Temple and Schur bounds for Fe₂Ni₂ as an open chain of 4

Sites 1, 4 are Fe³⁺ (s = 5/2); sites 2, 3 are Ni²⁺ (s = 1). H = Σ J Sᵢ·Sⱼ over 3 bonds (model values, cm⁻¹):
J = 12 on 3–4
J = 10 on 1–2
J = −8 on 2–3
Bound E(S), the lowest energy of total spin S, and find the ground state's spin.

Bounds are rounded outwards (lower ones down, upper ones up), and the squared elements w and the terms of Schur's sum are rounded up. Errors and differences come from the printed numbers.

With S(…) summing spins, H is H₀ = 10 S₁·S₂ + 12 S₃·S₄ plus V = −8 S₂·S₃. If S(1,2) and S(3,4) have spins a and b, H₀ has Kambe's levels ε = 5 a(a+1) + 6 b(b+1) − 118.25. Also −8 S₂·S₃ ≥ −8×1×1 = −8.

By Weyl, a sector's nth level is at least its nth ε − 8; ρ is this bound for n = 2. Its first Kambe state has ⟨H⟩ = η ≥ E, where each bond of V adds J × projection factors × the dot product of the groups it joins. V's squared elements w to other states follow from 6j symbols, and only nonzero ones are listed. Temple gives E ≥ η − Σw/(ρ − η) if η < ρ. The Schur complement gives E ≥ L if L < ρ and Σ w/(ε − 8 − L) ≤ η − L.

S = 3, 9 multiplets: (a, b) = (3/2, 3/2) at ε = −77, (5/2, 3/2) at −52, (3/2, 5/2) at −47, (5/2, 5/2) at −22, …
  η = −77 − 8×(−2/5)×(−2/5)×(9/4) = −79.88, and ρ = −60.
  To (5/2, 3/2) at −52: w = 8²×224/625 < 22.94
  To (3/2, 5/2) at −47: w = 8²×224/625 < 22.94
  To (5/2, 5/2) at −22: w = 8²×196/625 < 20.08
  Temple: E ≥ −79.88 − 65.96/19.88 ≥ −83.20.
  Schur: L = −82.15 works, as 22.94/22.15 + 22.94/27.15 + 20.08/52.15 ≤ 1.036 + 0.845 + 0.386 = 2.267 ≤ 2.27.

S = 2, 9 multiplets: (a, b) = (3/2, 3/2) at ε = −77, (5/2, 3/2) at −52, (3/2, 5/2) at −47, (5/2, 5/2) at −22, …
  η = −77 − 8×(−2/5)×(−2/5)×(−3/4) = −76.04, and ρ = −60.
  To (5/2, 3/2) at −52: w = 8²×196/625 < 20.071
  To (3/2, 5/2) at −47: w = 8²×196/625 < 20.071
  To (5/2, 5/2) at −22: w = 8²×1372/1875 < 46.831
  Temple: E ≥ −76.04 − 86.973/16.04 ≥ −81.47.
  Schur: L = −78.9 works, as 20.071/18.9 + 20.071/23.9 + 46.831/48.9 ≤ 1.062 + 0.8398 + 0.9577 = 2.8595 ≤ 2.86.

S = 1, 7 multiplets: (a, b) = (3/2, 3/2) at ε = −77, (5/2, 3/2) at −52, (3/2, 5/2) at −47, (5/2, 5/2) at −22, …
  η = −77 − 8×(−2/5)×(−2/5)×(−11/4) = −73.48, and ρ = −60.
  To (5/2, 3/2) at −52: w = 8²×84/625 = 8.6016
  To (3/2, 5/2) at −47: w = 8²×84/625 = 8.6016
  To (5/2, 5/2) at −22: w = 8²×686/625 < 70.25
  Temple: E ≥ −73.48 − 87.4532/13.48 ≥ −79.97.
  Schur: L = −75.96 works, as 8.6016/15.96 + 8.6016/20.96 + 70.25/45.96 ≤ 0.539 + 0.411 + 1.529 = 2.479 ≤ 2.48.

S = 0, 3 multiplets: (a, b) = (3/2, 3/2) at ε = −77, (5/2, 5/2) at −22, (7/2, 7/2) at 55.
  η = −77 − 8×(−2/5)×(−2/5)×(−15/4) = −72.2, and ρ = −30.
  To (5/2, 5/2) at −22: w = 8²×98/75 < 83.63
  Temple: E ≥ −72.2 − 83.63/42.2 ≥ −74.19.
  Schur: L = −74.1 works, as 83.63/44.1 ≤ 1.897 ≤ 1.9.

Diagonalization certifies −81.42210 ≤ E(3) ≤ −81.42209. Errors from that upper end, relative to η − E ≈ −79.88 + 81.42209 = 1.54209, with Schur and Ritz keeping the lowest Kambe states exactly:
  Weyl: ≥ −85 (232%)
  Temple: ≥ −83.20 (115%)
  1 state: ≥ −82.15 (47%), ≤ −79.88 (100%)
  2 states: ≥ −81.65 (15%), ≤ −80.68 (48%)
  3 states: ≥ −81.472 (3.2%), ≤ −81.16 (17%)
  5 states: ≥ −81.4235 (0.091%), ≤ −81.4146 (0.49%)
  8 states: ≥ −81.42215 (<0.01%), ≤ −81.42159 (0.032%)
Second-order perturbation theory, −79.88 − 22.94/25 − 22.94/30 − 20.08/55 ≈ −81.93, is too low by 33% of η − E.

For other spins Weyl gives E(4) ≥ −60 from (5/2, 3/2), E(5) ≥ −30 from (5/2, 5/2), E(6) ≥ 5 from (7/2, 5/2), and no less for the rest. So S = 3 is lowest, by between −78.9 + 81.42209 = 2.52209 and −76.04 + 81.4221 = 5.3821 cm⁻¹.